A moment bootstrap for the Hubbard model on a chain with four-rings and five sites per cell at n = 1

Spin-½ electrons move on an infinite one-dimensional lattice with sites A, B, C, D and E in each cell. Each cell's bonds, with the far end's cell offset in brackets, are of four types:
  α: A–C
  β: A–D, D–A(1)
  γ: B–D, D–E
  δ: C–E, B–C(1)
Coordination numbers are 3 for A and C, 2 for B and E, and 4 for D.

  H = −Σ_bonds t T_ij + Σ_sites (U/2) q_i²,

with T_ij = Σ_σ (c†_iσ c_jσ + h.c.) and q_i = n_i − 1. Here t = 1 and U = 6. There is n = 1 electron per site, and e is the ground-state energy per site. Which families of operators raise the lower bound on e most?

Bounds on e are rounded outwards (lower ones down, upper ones up). Gaps and percentages come from the rounded bounds.

For any operators O_a, the matrix ⟨O_a† O_b⟩ is positive semidefinite. The expectation values (moments) of a ground state averaged over the symmetries of H, particle–hole included, obey this. So the least energy of all symmetric moments that do, and that have the given density, is a lower bound, which a sum of squares certifies. Sites are named by position, so B1 is site B of cell 1. The equations of motion
  [c↑(A1), H] = −[c↑(D0) + c↑(C1) + c↑(D1)] + 6(n↓(A1) − ½) c↑(A1),
  [c↑(B0), H] = 6(n↓(B0) − ½) c↑(B0) − [c↑(D0) + c↑(C1)],
  [c↑(C1), H] = −[c↑(B0) + c↑(A1) + c↑(E1)] + 6(n↓(C1) − ½) c↑(C1)
suggest which O to try.

Positive density matrices on single bonds, kept throughout, give e ≥ −1.6765. At that optimum the amplitudes g = ⟨c†_i↑ c_j↑⟩ around site D have Σg² = 4 × 0.4407² ≈ 0.777, above Pauli's limit ⟨n↑⟩(1 − ⟨n↑⟩) = 0.500 × 0.500 ≈ 0.250. Operators are taken from windows: those of radius 0 to 2, counted in bonds, around the sites A0 D0 hold 2, 7 and 12 sites. Taking as O every c_i and c†_i in the largest window gives −1.1331. That optimum has Σg² = 2 × 0.2309² + 2 × 0.2323² ≈ 0.215. The site is empty, spin up, spin down or doubly occupied with probabilities 0.0288, 0.4712, 0.4712 and 0.0288, for which Cauchy–Schwarz allows 0.4712(√0.0288 + √0.0288)² ≈ 0.054, so no state has these moments. Adding b_iσ = (2n_i,−σ − 1)c_iσ gives −0.6516. With windows of radius 0, 1 and 2 this bound is −1.6765, −0.7251 and −0.6516.

Upper bounds come from trial states. Uncorrelated sites, filled at random so as to minimize just the on-site terms, have energy 0. A Hartree–Fock state (local spins up to 0.45, a net spin of 0.10 per site) gives e ≤ −0.4301. Matrix-product states of bond dimension 16, 40 and 100 give e ≤ −0.4881, −0.4973 and −0.4976, the last with Sᶻ = 1/2 per cell. A gap is the distance from a lower bound to −0.4976, relative to the energy 0.4976 gained over the uncorrelated sites.

Each round now tries every remaining family and keeps the best. One-site operators fill the window of radius 2, and the others that of radius 1, which has 7 bonds. Here a pair i, j is a bond; a triple i, j, k is any three connected sites; l is two bonds from i; S is the spin. Adjoints and all spin components are included. The 4-site ρ is the density matrix of the sites A0 C0 D0 E0. A ground state also has ⟨[H, O]⟩ = 0, which is tried for number-conserving O of low degree whose equation needs no new moments. Trials above a size limit were skipped. Each entry is the rise of the rounded lower bound, in percent of the distance 0.1540 from −0.6516 to the upper bound, and 0 stands for anything under 0.05.
family | new moments at first | round 1 | round 2 | round 3 | round 4 | round 5 | round 6
{n_i, n_i², S_i, c†_i c_j} | 184 | 0 | 0 | 0 | 0.1 | 0.1 | 0
{c_i c_i, c_i c_j} | 62 | 0 | 0 | 0 | 0.1 | 0.1 | 0
q_i c_j | 122 | 8.3 | 0.8 | 0.5 | 1.1 | 0.8 | kept
S_i c_j | 142 | 50.8 | kept | kept | kept | kept | kept
c†_i c_j c_j | 117 | 2.1 | 0.8 | 0.6 | 1.4 | kept | kept
S_i S_j | 41 | 0 | 0 | 0 | 0 | 0 | 0
S_i b_j | 142 | 22.7 | 9.9 | kept | kept | kept | kept
q_i b_j | 122 | 9.5 | 0.2 | 0.2 | 0.6 | 0.4 | 0.5
c†_i c_j c_k | 939 | 8.4 | 8.9 | not tried | not tried | not tried | not tried
c_i c_j c_k | 202 | 0 | 0 | 0 | 0 | 0 | 0.3
q_i c_l | 181 | 1.0 | 0.9 | 0.9 | 0.5 | 0.4 | 0.5
S_i S_l | 77 | 0 | 0 | 0 | 0 | 0 | 0
4-site ρ | 452 | 14.2 | 7.2 | 9.1 | kept | kept | kept
⟨[H, O]⟩ = 0 | 0 | 0 | 1.3 | 0.6 | 0.5 | 0.5 | 1.4
Once S_i c_j is in, the gain from ⟨[H, O]⟩ = 0 grows from 0% to 1.3%. Most of what q_i b_j offered in round 1 is also supplied by S_i c_j.

In the ladder each row adds to those above it. The last columns are some uncertified means at one optimum. Sums and limits use their unrounded values.
added | moments | largest matrix | seconds for this solve alone | lower bound | gap | T_ij on α | T_ij on β | T_ij on γ | T_ij on δ | S_i·S_j on α | Σg² | its Cauchy–Schwarz limit
bonds only | 28 | 4 | <0.1 | −1.6765 | 237% | 1.763 | 1.763 | 1.763 | 1.763 | −0.552 | 0.777 | 0.194
c_i | 39 | 12 | <0.1 | −1.1331 | 128% | 0.921 | 0.924 | 0.929 | 0.977 | −0.702 | 0.215 | 0.054
b_i | 72 | 24 | <0.1 | −0.6516 | 31% | 0.637 | 0.692 | 0.724 | 0.804 | −0.429 | 0.125 | 0.139
S_i c_j | 214 | 38 | <0.1 | −0.5734 | 15% | 0.548 | 0.702 | 0.655 | 0.809 | −0.222 | 0.115 | 0.146
S_i b_j | 417 | 52 | 0.1 | −0.5582 | 12% | 0.568 | 0.701 | 0.657 | 0.797 | −0.229 | 0.115 | 0.150
4-site ρ | 807 | 52 | 0.7 | −0.5442 | 9.4% | 0.560 | 0.703 | 0.640 | 0.777 | −0.250 | 0.113 | 0.151
c†_i c_j c_j | 971 | 66 | 0.9 | −0.5421 | 8.9% | 0.549 | 0.703 | 0.639 | 0.773 | −0.249 | 0.113 | 0.151
q_i c_j | 1159 | 80 | 1 | −0.5409 | 8.7% | 0.546 | 0.701 | 0.638 | 0.770 | −0.251 | 0.112 | 0.150
⟨[H, O]⟩ = 0 | 1159 | 80 | 1 | −0.5387 | 8.3% | 0.514 | 0.697 | 0.648 | 0.777 | −0.249 | 0.113 | 0.153
A spin with four neighbours has Σ_j S_i·S_j ≥ −1.5. In the row 'b_i', site D holds a spin with probability 0.833, which allows −1.250, yet the sum is −1.845. The later rows respect this to 0.01 at that site.

From the bound −0.5387 after round 6, leaving out c_i costs 0.0905; b_i costs 0.0879; S_i c_j costs 0.0335; 4-site ρ costs 0.0145; S_i b_j costs 0.0108; c†_i c_j c_j costs 0.0030; q_i c_j costs 0.0026; ⟨[H, O]⟩ = 0 costs 0.0022.

The gap 0.0411 of the best bound splits among the terms of H by the difference of their uncertified means:
term | coefficient per site | mean in the bound | in the best trial state | part of the gap
q_i² on A | 0.6 | 0.1364 | 0.1229 | −0.0081
q_i² on B and E | 1.2 | 0.1099 | 0.1014 | −0.0102
q_i² on C | 0.6 | 0.1431 | 0.1369 | −0.0037
q_i² on D | 0.6 | 0.1889 | 0.1677 | −0.0127
T_ij on α bonds | −0.2 | 0.5144 | 0.5177 | −0.0007
T_ij on β bonds | −0.4 | 0.6970 | 0.6010 | 0.0384
T_ij on γ bonds | −0.4 | 0.6483 | 0.6182 | 0.0120
T_ij on δ bonds | −0.4 | 0.7765 | 0.7116 | 0.0260
These approximate parts add up to 0.0410.

Result: −0.5387 ≤ e ≤ −0.4976, a gap of 8.3%. The best mean-field energy found, −0.4301, is too high by 0.0675 to 0.1086.